Kerr modes with hopping on an infinite decorated chain of three sites per cell

The a are boson annihilation operators, with no limit on the numbers n = a†a. H is the sum of h over all shifts of the site numbers by multiples of 3. Enclose the ground-state energy per cell, e₀, for
  (a) h = a₁†a₁ + 4a₂†a₂ + a₃†a₃ + a₁†²a₁² + 3a₂†²a₂² + 2a₃†²a₃² − (6a₂†a₁ + 2a₃†a₁ + a₄†a₁ + 2a₅†a₁ + 3a₁² + 6a₆†a₂ + h.c.)
  (b) h = 6a₁†a₁ − 4a₂†a₂ + 6a₃†a₃ + 2a₁†²a₁² + a₂†²a₂² + 2a₃†²a₃² − (3a₂†a₁ + 2a₃†a₁ + a₄†a₁ + 3a₅†a₁ + 12a₁² + 3a₆†a₂ + 2a₂² + 12a₃² + h.c.)
  (c) h = −4a₁†a₁ − 4a₂†a₂ + a₃†a₃ + 2a₁†²a₁² + a₂†²a₂² + 2a₃†²a₃² − (6a₂†a₁ + 6a₃†a₁ + 4a₄†a₁ + 2a₅†a₁ + 3a₁² + 2a₆†a₂ + 2a₂² + h.c.)
  (d) h = −4a₁†a₁ + 2a₃†a₃ + a₁†²a₁² + 3a₂†²a₂² + 2a₃†²a₃² − (2a₂†a₁ + 3a₃†a₁ + a₄†a₁ + 3a₅†a₁ + 2a₁² + a₆†a₂ + 6a₂² + 12a₃² + h.c.)

Bounds are rounded outwards (lower ones down, upper ones up). Percentages come from the rounded numbers as printed.

(a) With |A|² = A†A, put each term that changes the n's into a square:
  |2a₁ − 3a₂|² = 4a₁†a₁ + 9a₂†a₂ − (6a₂†a₁ + h.c.)
  (1/3)|2a₁ − 3a₃|² = (4/3)a₁†a₁ + 3a₃†a₃ − (2a₃†a₁ + h.c.)
  |a₁ − a₄|² = a₁†a₁ + a₄†a₄ − (a₄†a₁ + h.c.)
  (1/3)|2a₁ − 3a₅|² = (4/3)a₁†a₁ + 3a₅†a₅ − (2a₅†a₁ + h.c.)
  6|a₂ − a₆|² = 6a₂†a₂ + 6a₆†a₆ − (6a₆†a₂ + h.c.)
  (3/7)|−7 + a₁²|² = 21 + (3/7)a₁†²a₁² − (3a₁² + h.c.)
Since a†²a² = n(n − 1), what is left, up to shifts, is −21 and a function of each whole number n:
  (4/7)n₁(n₁ − 1) − (23/3)n₁ ≥ −89/3, at n₁ = 7
  3n₂(n₂ − 1) − 14n₂ ≥ −24, at n₂ = 3
  2n₃(n₃ − 1) − 8n₃ ≥ −12, at n₃ = 2
The squares are nonnegative, so adding all this gives e₀ ≥ −260/3 ≥ −86.6667.

For an upper bound, take coherent states with α = (2.5, 1.5, 1.5) in every cell, which replace each a and a† by its α. Then ⟨h⟩ = 6.25 + 4·2.25 + 2.25 + 39.0625 + 3·5.0625 + 2·5.0625 − 12·3.75 − 4·3.75 − 2·6.25 − 4·3.75 − 6·6.25 − 12·2.25 = −70.125.

Hence −86.6667 ≤ e₀ ≤ −70.125, a gap of 24% of the trial energy's depth below the vacuum (at 0).

(b) Take
  3|a₁ − a₂|² = 3a₁†a₁ + 3a₂†a₂ − (3a₂†a₁ + h.c.)
  2|a₁ − a₃|² = 2a₁†a₁ + 2a₃†a₃ − (2a₃†a₁ + h.c.)
  |a₁ − a₄|² = a₁†a₁ + a₄†a₄ − (a₄†a₁ + h.c.)
  3|a₁ − a₅|² = 3a₁†a₁ + 3a₅†a₅ − (3a₅†a₁ + h.c.)
  (1/4)|3a₂ − 4a₆|² = (9/4)a₂†a₂ + 4a₆†a₆ − (3a₆†a₂ + h.c.)
  (12/7)|−7 + a₁²|² = 84 + (12/7)a₁†²a₁² − (12a₁² + h.c.)
  (1/4)|−8 + a₂²|² = 16 + (1/4)a₂†²a₂² − (2a₂² + h.c.)
  2|−6 + a₃²|² = 72 + 2a₃†²a₃² − (12a₃² + h.c.)
What is left, up to shifts, is −172 and
  (2/7)n₁(n₁ − 1) − 4n₁ ≥ −16, at n₁ = 7
  (3/4)n₂(n₂ − 1) − (49/4)n₂ ≥ −225/4, at n₂ = 9
  nothing on site 3
So e₀ ≥ −977/4 = −244.25.

For an upper bound, take coherent states with α = (2.5, 3, 2.5) in every cell. Then ⟨h⟩ = 6·6.25 − 4·9 + 6·6.25 + 2·39.0625 + 81 + 2·39.0625 − 6·7.5 − 4·6.25 − 2·6.25 − 6·7.5 − 24·6.25 − 6·7.5 − 4·9 − 24·6.25 = −232.25.

Hence −244.25 ≤ e₀ ≤ −232.25, a gap of 5.2% of the trial energy's depth below the vacuum (at 0).

(c) Take
  6|a₁ − a₂|² = 6a₁†a₁ + 6a₂†a₂ − (6a₂†a₁ + h.c.)
  |2a₁ − 3a₃|² = 4a₁†a₁ + 9a₃†a₃ − (6a₃†a₁ + h.c.)
  4|a₁ − a₄|² = 4a₁†a₁ + 4a₄†a₄ − (4a₄†a₁ + h.c.)
  2|a₁ − a₅|² = 2a₁†a₁ + 2a₅†a₅ − (2a₅†a₁ + h.c.)
  |a₂ − 2a₆|² = a₂†a₂ + 4a₆†a₆ − (2a₆†a₂ + h.c.)
  (3/7)|−7 + a₁²|² = 21 + (3/7)a₁†²a₁² − (3a₁² + h.c.)
  (1/4)|−8 + a₂²|² = 16 + (1/4)a₂†²a₂² − (2a₂² + h.c.)
What is left, up to shifts, is −37 and
  (11/7)n₁(n₁ − 1) − 24n₁ ≥ −104, at n₁ = 8
  (3/4)n₂(n₂ − 1) − 13n₂ ≥ −63, at n₂ = 9
  2n₃(n₃ − 1) − 12n₃ ≥ −24, at n₃ = 3
So e₀ ≥ −228.

For an upper bound, take coherent states with α = (2.8, 2.8, 1.8) in every cell. Then ⟨h⟩ = −4·7.84 − 4·7.84 + 3.24 + 2·61.4656 + 61.4656 + 2·10.4976 − 12·7.84 − 12·5.04 − 8·7.84 − 4·7.84 − 6·7.84 − 4·5.04 − 4·7.84 = −201.288.

Hence −228 ≤ e₀ ≤ −201.288, a gap of 13% of the trial energy's depth below the vacuum (at 0).

(d) Take
  (1/3)|2a₁ − 3a₂|² = (4/3)a₁†a₁ + 3a₂†a₂ − (2a₂†a₁ + h.c.)
  (3/2)|2a₁ − a₃|² = 6a₁†a₁ + (3/2)a₃†a₃ − (3a₃†a₁ + h.c.)
  |a₁ − a₄|² = a₁†a₁ + a₄†a₄ − (a₄†a₁ + h.c.)
  (1/2)|2a₁ − 3a₅|² = 2a₁†a₁ + (9/2)a₅†a₅ − (3a₅†a₁ + h.c.)
  (1/2)|2a₂ − a₆|² = 2a₂†a₂ + (1/2)a₆†a₆ − (a₆†a₂ + h.c.)
  (2/9)|−9 + a₁²|² = 18 + (2/9)a₁†²a₁² − (2a₁² + h.c.)
  (3/7)|−7 + 2a₂²|² = 21 + (12/7)a₂†²a₂² − (6a₂² + h.c.)
  2|−6 + a₃²|² = 72 + 2a₃†²a₃² − (12a₃² + h.c.)
What is left, up to shifts, is −111 and
  (7/9)n₁(n₁ − 1) − (46/3)n₁ ≥ −250/3, at n₁ = 10
  (9/7)n₂(n₂ − 1) − (19/2)n₂ ≥ −158/7, at n₂ = 4
  nothing on site 3
So e₀ ≥ −4555/21 ≥ −216.9048.

For an upper bound, take coherent states with α = (3, 2, 2.5) in every cell. Then ⟨h⟩ = −4·9 + 2·6.25 + 81 + 3·16 + 2·39.0625 − 4·6 − 6·7.5 − 2·9 − 6·6 − 4·9 − 2·5 − 12·4 − 24·6.25 = −183.375.

Hence −216.9048 ≤ e₀ ≤ −183.375, a gap of 18% of the trial energy's depth below the vacuum (at 0).